⁶²Ga in the p3/2–f5/2–p1/2–g9/2 shell model with a surface delta force, spin 0

⁶²Ga is modelled as three protons and three neutrons outside an inert ⁵⁶Ni core, in the finite basis of the orbits 1p3/2, 0f5/2, 1p1/2 and 0g9/2 at ε = 0, 0.8, 1.1 and 3.5 MeV. They interact only through the surface delta force −4πA δ(Ω₁₂), with all radial integrals set to 1 and A = 0.4 MeV. Bound E, the lowest of the 3,255 levels with spin I = 0 and either parity.

Bounds are rounded outwards (lower ones down, upper ones up). Gaps come from the printed numbers, and each set of other percentages is rounded to sum to 100%, counting any unlisted rest.

Some diagonal elements of the interaction V, in MeV:
p3/2–p3/2, J = 0…3: −0.80, −0.48, −0.16, −0.48
p3/2–f5/2, J = 1…4: −1.44, −0.57, −0.30, −0.57 (T = 0) and 0, −0.14, 0, −0.46 (T = 1)
f5/2–f5/2, J = 0…5: −1.20, −0.65, −0.27, −0.37, −0.11, −0.57
Between J = 0 pairs in p3/2, f5/2, p1/2, g9/2, V ≈ [−0.80, −0.98, −0.57, −1.26; −0.98, −1.20, −0.69, −1.55; −0.57, −0.69, −0.40, −0.89; −1.26, −1.55, −0.89, −2.00].

Average over all determinants of protons (p3/2)³, neutrons (p3/2)³. Pair counts times means of the unrounded V, isospin 0 then 1, are 5.625·(−0.480) + 9.375·(−0.267) for p3/2–p3/2. With Σε = 0, this centroid, taken without regard to spin, is −5.20.

H is the sum over 15 pairs of V + (ε₁ + ε₂)/5, whose lowest eigenvalues, with their (J, T), are at least −3.716 (0⁺, 1), −2.678 (1⁺, 0), −1.404 (2⁺, 1) and −1.400 (1⁺, 0). So E ≥ 15·(−3.716) ≥ −55.74. By Yang's bound one pair state holds at most 6·40/(2·44) = 30/11 pairs, so filling the multiplets gives E ≥ (90/11)·(−3.716) + (75/11)·(−2.678) ≥ −48.67.

Minimizing ⟨H⟩ over two-body density matrices that obey necessary conditions gives a lower bound. Coupled to good angular momentum, the matrix has 133 entries, with ⟨I²⟩ = 0. D, Q and G require ⟨O†O⟩ ≥ 0 for O = aa, a†a† and a†a, and T1 and T2 require ⟨O†O + OO†⟩ ≥ 0 for a†a†a† and a†a†a, in blocks labelled by the rank, parity and isospin of O. Where a row's optimum clearly violates a block not yet imposed, one is named.
conditions | blocks, largest size | E ≥ | gap | violated eigenvalue | time
D | 26, 6 | −39.63 | 414% | G(1⁺, 0): −0.81 | 40 ms
DQ | 52, 6 | −39.63 | 414% | G(1⁺, 0): −0.81 | 90 ms
DG | 58, 9 | −16.96 | 76% | T2(3/2⁻, 1/2): −0.086 | 0.2 s
DQG | 84, 9 | −16.96 | 76% | T2(3/2⁻, 1/2): −0.086 | 0.2 s
+T1 | 130, 34 | −16.96 | 76% | T2(3/2⁻, 1/2): −0.086 | 2 s
+T2 | 181, 102 | −14.15 | 34% | – | 21 s
From above, diagonalization in the better parity sector (91,564 states, 11 s) gives −11.90. So −14.15 ≤ E ≤ −11.90 MeV, with the lower bound from the +T2 row, whose own certificate isn't printed. Gaps to that upper bound are shares of 6.70 MeV, the trial state's gain below the centroid.

In the trial state, the DQG certificate's squares make up its gap of 5.06 MeV (G 62%, D 38%). Of its 32 G blocks, these matter most. Listed, from unrounded values, are the lowest eigenvalue at the DQ optimum, the MeV lost if the block is dropped, its squares' value in the trial state, and the main transitions in its leading square (where that is well determined).
block | eigenvalue | loss | value | transitions
(0⁺, 1) | −0.15 | 3.5 | 0.95 | 63% g9/2→g9/2, 17% f5/2→f5/2, 11% p3/2→p3/2
(1⁺, 0) | −0.81 | 2.8 | 0.12 | –
(1⁺, 1) | −0.23 | 1.3 | 1.25 | 38% g9/2→g9/2, 18% f5/2→p3/2, 16% f5/2→f5/2
(3⁺, 0) | −0.81 | 0.66 | 0.28 | 95% g9/2→g9/2
(3⁻, 0) | −0.31 | 0.35 | 0.11 | 64% g9/2→p3/2, 17% g9/2→f5/2, 14% p3/2→g9/2
(2⁺, 0) | −0.78 | 0.29 | 0.22 | 30% f5/2→p1/2, 22% p1/2→f5/2, 22% f5/2→p3/2
(5⁻, 0) | −0.31 | 0.24 | 0.12 | 52% g9/2→p1/2, 21% g9/2→f5/2, 11% p1/2→g9/2
(4⁻, 0) | −0.31 | 0.11 | 0.06 | 89% g9/2→p3/2, 11% p3/2→g9/2

The orbits' occupations (uncertified), and the number of pairs in the fullest J = 0 isotriplet:
optimum | p3/2 | f5/2 | p1/2 | g9/2 | pairs
DQ | 1.62 | 1.49 | 0.75 | 2.14 | 11.77
DQG | 2.06 | 2.13 | 1.01 | 0.79 | 2.54
+T1 | 2.06 | 2.13 | 1.01 | 0.79 | 2.54
+T2 | 2.53 | 2.10 | 0.82 | 0.55 | 1.90
diagonalization | 2.68 | 2.08 | 0.74 | 0.50 | 2.19

With ⟨H⟩ ≤ −11.9 added, the last rung proves that the lowest state has, on average, 0.61 to 4.76 nucleons in p3/2, 0.36 to 4.21 in f5/2, 0.00 to 2.43 in p1/2 and 0.00 to 1.99 in g9/2. So p3/2 holds at least 1.24 fewer than the 6 of simple filling.